Heat-bath dynamics of the 4-state Potts chain

Each site of an infinite chain has one of the colours a, b, c, d. A configuration's weight has a factor 1/2 for each pair of equal neighbours. At rate 1 each site is redrawn given all the others. Bound the generator's gap Δ in equilibrium.

All bounds are rounded outwards (lower ones down, upper ones up). The percentage width comes from the printed bounds, as does the percentage after “at least”, which is rounded down.

Minus the generator is H = Σhᵢ, with projectors hᵢ = 1 − (conditional average over site i). In each context, with a dot for that site, the odds of a:b:c:d are
1:4:4:4 in a·a
1:1:2:2 in a·b b·a
1:2:1:2 in a·c c·a
1:2:2:1 in a·d d·a
4:1:4:4 in b·b
2:1:1:2 in b·c c·b
2:1:2:1 in b·d d·b
4:4:1:4 in c·c
2:2:1:1 in c·d d·c
4:4:4:1 in d·d

Path coupling gives Δ ≥ κ if a one-site difference between two copies always heals faster, by κ, than it spreads. The difference heals at rate 1, and spreads at the total variation by which it shifts a neighbour's law. When the site beyond is a, b, c, d, that is:
difference | either side | worst total
a/b | 11/78, 11/78, 1/6, 1/6 | 1/3
a/c | 11/78, 1/6, 11/78, 1/6 | 1/3
a/d | 11/78, 1/6, 1/6, 11/78 | 1/3
b/c | 1/6, 11/78, 11/78, 1/6 | 1/3
b/d | 1/6, 11/78, 1/6, 11/78 | 1/3
c/d | 1/6, 1/6, 11/78, 11/78 | 1/3
So κ = 1 − 1/3 = 2/3.

On 2 free sites (in parentheses) between fixed ones, the nonzero blocks of H are
a(16 fillings, from aa)a (and 3 more with this spectrum): eigenvalues 0, 5/6 (×2), 71/78, 85/78, 7/6 (×2), …
a(16 fillings, from aa)b (and 11 more with this spectrum): eigenvalues 0, 5/6, (77 − 2√23)/78, (79 − 2√23)/78, (77 + 2√23)/78, …

A short certificate, checked exactly, is M = {h₁,h₂} + (1/6)h₁ + (1/6)h₂ ≥ 0, with h² = h. The anticommutators have total weight 1 at distance 1, as in H², and farther terms commute and have products ≥ 0. So the translates of M add up to at most H² − (2/3)H, and Δ ≥ 2/3.

The transfer matrix on a, b, c, d is [[1,2,2,2], [2,1,2,2], [2,2,1,2], [2,2,2,1]]/2. From (2x + 1)³(2x − 7) = 0 its top eigenvalue is 7/2, with eigenvector (1, 1, 1, 1). So P(aa) = 1/28, P(ab) = 1/14, P(ac) = 1/14, P(ad) = 1/14, P(ba) = 1/14, P(bb) = 1/28, P(bc) = 1/14, P(bd) = 1/14, P(ca) = 1/14, P(cb) = 1/14, P(cc) = 1/28, P(cd) = 1/14, P(da) = 1/14, P(db) = 1/14, P(dc) = 1/14, P(dd) = 1/28.

Upper bounds. A test function Σₓe^(ikx)uₓ gives Δ ≤ f/S, its Dirichlet form over its variance, per site. Below, [w] is 1 where the string w occurs and 0 elsewhere. For u = [ab] at k = π, f sums probability × rate × |change|² over one direction of each move that contributes: a(b→a)a 1/49 × 1/13 × 1; a(b→a)b 1/98 × 1/6 × 4; a(b→a)c 1/49 × 1/6 × 1; a(b→a)d 1/49 × 1/6 × 1; a(c→a)b 1/49 × 1/6 × 1; a(c→b)a 1/49 × 4/13 × 1; a(c→b)b 1/49 × 1/6 × 1; a(c→b)c 1/98 × 1/3 × 1; a(c→b)d 1/49 × 1/3 × 1; a(d→a)b 1/49 × 1/6 × 1; a(d→b)a 1/49 × 4/13 × 1; a(d→b)b 1/49 × 1/6 × 1; a(d→b)c 1/49 × 1/3 × 1; a(d→b)d 1/98 × 1/3 × 1; b(b→a)b 1/196 × 4/13 × 1; b(c→a)b 1/49 × 4/13 × 1; b(d→a)b 1/49 × 4/13 × 1; c(b→a)b 1/98 × 1/3 × 1; c(c→a)b 1/98 × 1/3 × 1; c(d→a)b 1/49 × 1/3 × 1; d(b→a)b 1/98 × 1/3 × 1; d(c→a)b 1/49 × 1/3 × 1; d(d→a)b 1/98 × 1/3 × 1. S is the Fourier sum of the covariances at all distances. The best few distinct bounds from each length of string, with k the best multiple of π/2 or π/3 for each u:
u | mean | covariance at distance 0, 1, … | k | S | f | Δ ≤
[a] | 1/4 | 3/16, −3/112, 3/784 | π | 1/4 | 229/1274 | 458/637
[aa] | 1/28 | 27/784, 3/784, −3/5488 | π/3 | 36/931 | 83/1274 | 1.69
[ab] | 1/14 | 13/196, −1/196, 1/1372 | π | 23/294 | 197/1911 | 394/299
Optimizing u on 2, 3, 4 sites (12, 48, 192 parameters, 0.2 s) gives Δ ≤ 458/637, 0.7183, 0.7183 at k = π.

Lower bounds. Let εₘ be the least nonzero level of m consecutive terms with the worst fixed boundary. Terms more than 1 apart commute, so their products are ≥ 0, and ‖h‖ ≤ 1. Squaring the block and adding its translates, as Knabe did, then gives Δ ≥ (mεₘ − 1)/(m − 1). Gosset and Mozgunov's weights j(m + 1 − j) on the terms give (25/18)(ε₃ − 3/10) at m = 3. More flexibly, a semidefinite program makes Σᵢⱼhᵢhⱼ/(m − |i − j|) − γΣhᵢ/m + Y⊗1 − 1⊗Y ≥ 0 on the block, where Y acts on the excited states of m − 1 terms, within each class of strings that they connect. Over all translates Y cancels and only distant products are missing, so H² ≥ γH and Δ ≥ γ.
m | largest matrix | εₘ ≥ | that boundary | Knabe | Gosset–Mozgunov | unknowns in Y | γ | seconds
2 | 16 | 5/6 | a…a | 2/3 | 2/3 | 96 | 0.703 | 0.1
3 | 64 | 0.7855 | a…a | 0.678 | 0.674 | 1920 | 0.7166 | 2
4 | 256 | 0.7628 | a…a | 0.683 | 0.67 | – | not run | 0.5

What mattered at m = 3. Each version of that inequality is limited by a worst block state (uncertified), whose products at distance 0, 1, … add up to about the best γ, in units of its energy. With Y = 0 it has 25, 50, 25% of its energy on successive terms (averaged over degenerate states), whereas Y forces equal shares.
version | % of its energy in the leading contexts | products by distance | γ
Y = 0 | a·a: 7, b·b: 7, c·c: 7, d·d: 7, the rest: 72 | 1.000, −0.322, 0.001 | 0.679
no products beyond distance 1 | a·a: 6.4, b·b: 6.4, c·c: 6.4, d·d: 6.4, the rest: 74.4 | 1.000, −0.295 | 0.704
full | a·a: 6, b·b: 6, c·c: 6, d·d: 6, the rest: 74 (100% in all before rounding) | 1.000, −0.285, 0.001 | 0.7166

So 0.7166 ≤ Δ ≤ 0.7183, a width of 0.24% of the upper bound. The level ε₄ exceeds Δ by at least 6.1%.